Heat-bath dynamics of a gas of hard rods

Each site of an infinite chain is empty (0) or holds a particle (1). There may be no pair of particles at distance 1. A configuration's weight has a factor 1/4 for each particle. At rate 1 each site is redrawn given all the others. Bound the generator's gap Δ in equilibrium.

All bounds are rounded outwards (lower ones down, upper ones up). The percentage width comes from the printed bounds, as does the percentage after “at least”, which is rounded down.

Minus the generator is H = Σhᵢ, with projectors hᵢ = 1 − (conditional average over site i). In each context, with a dot for that site, the odds of 0:1 are
4:1 in 0·0
Elsewhere its value is forced.
The moves connect all fillings of 2 or more sites, so only constants are invariant.

Path coupling gives Δ ≥ κ if a one-site difference between two copies always heals faster, by κ, than it spreads. It spreads to a neighbour at the difference of that neighbour's two flip rates. The worst contexts, one for each net rate:
context | healing rate | spreading rates at offsets −1,1 | net
10·01 | 1 | 0, 0 | 1
00·01 | 1 | 1/5, 0 | 4/5
00·00 | 1 | 1/5, 1/5 | 3/5
So Δ ≥ 3/5.

H² is H plus anticommutators, and only nearby ones can be negative. They obey {hᵢ,hⱼ} ≥ −c(hᵢ + hⱼ), with c the largest canonical correlation below 1 between the two sites, given the rest. The leading cases, one for each nonzero value:
context | joint weights | c²
0··0 | [[4,1], [1,0]] | 1²/(5·1·5·1) = 1/25
So c ≤ 1/5: H² ≥ (1 − 2c)H gives Δ ≥ 3/5.

The transfer matrix on 0, 1 is [[4,1], [4,0]]/4. From 4x² − 4x − 1 = 0 its top eigenvalue is (1 + √2)/2, with left vector (1, 0.2071) and right (1, 0.8284). Unrounded, these give P(00) = 0.707, P(01) = 0.146, P(10) = 0.146, which add up to 1 before rounding.

Upper bounds. A test function Σₓe^(ikx)uₓ gives Δ ≤ f/S, its Dirichlet form over its variance, per site. Below, [w] is 1 where the string w occurs and 0 elsewhere. For u = [0] at k = π, f sums probability × rate × |change|² over one direction of each move that contributes: (1→0) 0.14645 × 4/5 × 1. S is the Fourier sum of the covariances at all distances, and both come from unrounded values. The best few distinct bounds from each length of string, with k the best multiple of π/2 or π/3 for each u:
u | mean | covariance at distance 0, 1, … | k | S | f | Δ ≤
[0] | 0.854 | 0.125, −0.0214, 0.00368 | π | 0.1768 | 0.1172 | 0.663
[00] | 0.707 | 0.207, 0.0858, −0.0147 | 2π/3 | 0.1414 | 0.1172 | 0.829
[01] | 0.146 | 0.125, −0.0214, 0.00368 | π | 0.1768 | 0.1172 | 0.663
[000] | 0.586 | 0.243, 0.142, 0.0589 | π | 0.1005 | 0.08385 | 0.835
[010] | 0.146 | 0.125, −0.0214, 0.00368 | π | 0.1768 | 0.1172 | 0.663
[0010] | 0.121 | 0.107, −0.0147, −0.0147, 0.00253 | π | 0.1005 | 0.08385 | 0.835
Optimizing u on 2, 3, 4, 7, 9 sites (1, 2, 3, 13, 34 parameters, 0.07 s) gives Δ ≤ 0.6628, 0.659688, 0.659688, 0.659688, 0.659688 at k = π.

Lower bounds. Let εₘ be the least nonzero level of m consecutive terms with the worst fixed boundary. Terms more than 1 apart commute, so their products are ≥ 0, and ‖h‖ ≤ 1. Squaring the block and adding its translates, as Knabe did, then gives Δ ≥ (mεₘ − 1)/(m − 1). Gosset and Mozgunov's weights j(m + 1 − j) on the terms give (25/18)(ε₃ − 3/10) at m = 3. A semidefinite program also finds a γ for which H² − γH splits into positive m-term pieces and positive distant products, so Δ ≥ γ.
m | largest matrix | εₘ ≥ | that boundary | Knabe | Gosset–Mozgunov | unknowns in the program | γ | seconds
2 | 3 | 4/5 | 0…0 | 3/5 | 3/5 | 1 | 0.600 | 0.01
3 | 5 | 0.7405 | 0…0 | 0.610 | 0.611 | 5 | 0.6573 | 0.02
4 | 8 | 0.7132 | 0…0 | 0.6176 | 0.610 | 17 | 0.659687 | 0.03
5 | 13 | 0.6979 | 0…0 | 0.622 | 0.607 | – | not run | <0.01
6 | 21 | 0.6883 | 0…0 | 0.625 | 0.602 | – | not run | <0.01
7 | 34 | 0.6820 | 0…0 | 0.629 | 0.598 | – | not run | <0.01
8 | 55 | 0.6775 | 0…0 | 0.631 | 0.594 | – | not run | <0.01
9 | 89 | 0.6743 | 0…0 | 0.633 | 0.591 | – | not run | 0.01

So 0.659687 ≤ Δ ≤ 0.659688, a width of under 0.001% of the upper bound. The level ε₉ exceeds Δ by at least 2.2%.